Weighted Anderson clusters for a spin-(½, ½, 1) Heisenberg strip with three sites, one triangle and one square per cell

Each cell n ∈ ℤ has spins aₙ, bₙ and cₙ of lengths ½, ½ and 1 (ħ = 1), and

H = Σₙ [0.5 (aₙ·bₙ + aₙ·bₙ₊₁) + aₙ·aₙ₊₁ + bₙ·cₙ + bₙ·cₙ₊₁ + cₙ·aₙ₊₂].

Bound the ground-state energy per cell, e, by sharing each coupling among its copies in a finite cluster, equally and then optimally.

Gaps come from the printed, rounded bounds.

If the translates of K add up to H, then e is at least K's lowest level. All bounds are verified and rounded outwards. On the consecutive sites c₁, a₂, b₂, c₂, a₃, b₃, c₃ (written c₁…c₃), equal shares give

K = (1/4) (a₂·b₂ + a₃·b₃) + a₂·a₃ + (1/2) (a₂·b₃ + b₂·c₂ + b₃·c₃) + b₂·c₃ + c₁·a₃.

The lowest sectors of K begin at −2.827 for total spin 0 (13 multiplets), −2.906 for 1 (30), −2.9841 for 2 (29) and −2.211 for 3 (17). So e ≥ −2.985.

The lowest multiplet has ⟨a₂·b₂⟩ = −0.19 and ⟨a₃·b₃⟩ = 0.10; ⟨b₂·c₂⟩ = −0.52 and ⟨b₃·c₃⟩ = −0.87. To first order, moving part of a positive coupling to a copy with a higher mean raises the level. Optimizing and rounding gives

K = −0.2 a₂·b₂ + 0.7 a₃·b₃ + a₂·a₃ + 0.5 a₂·b₃ + 0.8 b₂·c₂ + 0.2 b₃·c₃ + b₂·c₃ + c₁·a₃.

The lowest sectors of K begin at −2.836 for total spin 0, −2.831 for 1, −2.825 for 2 and −2.531 for 3. So e ≥ −2.836. This cluster's −2.826 in the table below uses the shares before rounding.

Matrix-product states of bond dimension χ give e ≤ −1.709 (χ = 2), −2.029 (χ = 4), −2.208 (χ = 8), −2.227 (χ = 16), −2.243 (χ = 32) and −2.249 (χ = 48). For 8 of the 14 clusters tried, picked by their results, the table has the lower bound with equal shares, that level's total spin, and the bound with optimized shares. A gap is the distance to −2.249 as a fraction of |e| ≈ 2.249.

cluster | spins | states | equal shares | total spin | gap | optimized | gap | time
c₁…c₃ | 7 | 432 | −2.985 | 2 | 33% | −2.826 | 26% | 0.06 s
b₁…c₃ | 8 | 864 | −2.924 | 3/2 | 30% | −2.754 | 22% | 0.1 s
b₁…a₄ | 9 | 1728 | −2.738 | 1 | 22% | −2.619 | 16% | 0.2 s
a₁…a₄ | 10 | 3456 | −2.753 | ½ | 22% | −2.495 | 11% | 0.4 s
b₁…b₄ | 10 | 3456 | −2.699 | 3/2 | 20% | −2.471 | 9.9% | 0.5 s
c₁…c₄ | 10 | 5184 | −2.732 | 1 | 21% | −2.617 | 16% | 0.5 s
b₁…c₄ | 11 | 10368 | −2.631 | 3/2 | 17% | −2.455 | 9.2% | 1 s
c₁…a₅ | 11 | 10368 | −2.625 | 3/2 | 17% | −2.478 | 10% | 2 s

So −2.455 ≤ e ≤ −2.249. The lower bound comes from the row b₁…c₄, whose shares are listed below. Optimized, b₁…a₄ already beats the −2.625 of eleven spins with equal shares. On b₁…a₄ optimizing gains 0.119. With the rest kept equal, reweighting aₙ·bₙ alone recovers 53% of the unrounded gain; aₙ·aₙ₊₁, bₙ·cₙ, bₙ·cₙ₊₁ and cₙ·aₙ₊₂ alone, 54% (separate gains need not add up).

On b₁…c₄, the rounded shares below, listed from left to right, prove e ≥ −2.455. At the optimum, some state of the lowest level gives all copies of a term one mean. The means are uncertified.

term | copies' means at equal shares | new shares | common mean at the optimum | trial state
aₙ·bₙ | −0.21, 0.02, −0.03 | −0.01, 0.29, 0.22 | −0.118 | −0.092
aₙ·aₙ₊₁ | −0.35, −0.06 | 0.2, 0.8 | −0.092 | −0.021
aₙ·bₙ₊₁ | −0.19, −0.06 | 0.14, 0.36 | −0.225 | −0.107
bₙ·cₙ | −0.57, −0.42, −0.57, −0.97 | 0.58, 0.28, 0.12, 0.02 | −0.612 | −0.400
bₙ·cₙ₊₁ | −0.73, −0.86, −0.78 | 0.72, 0.15, 0.13 | −0.703 | −0.798
cₙ·aₙ₊₂ | −0.84, −0.97 | 0.6, 0.4 | −0.875 | −0.931

Periodic rings have the uncertified energies per cell −2.1109 for 3 cells (above [−2.455, −2.249]) and −2.1667 for 4 (above).

With coupling J on aₙ·aₙ₊₁, bₙ·cₙ, bₙ·cₙ₊₁ and cₙ·aₙ₊₂, the cluster c₁…c₃ has these rounded best shares. The upper bounds use χ ≤ 16.

J | equal-share bound | shares of aₙ·bₙ | bₙ·cₙ | e ≥ | e ≤
0.25 | −0.979 | 0.1, 0.4 | 0.1, 0.15 | −0.960 | −0.710
0.5 | −1.613 | −0.1, 0.6 | 0.3, 0.2 | −1.537 | −1.160
1.5 | −4.398 | −0.2, 0.7 | 1.4, 0.1 | −4.181 | −3.322
2 | −5.823 | −0.2, 0.7 | 1.9, 0.1 | −5.548 | −4.425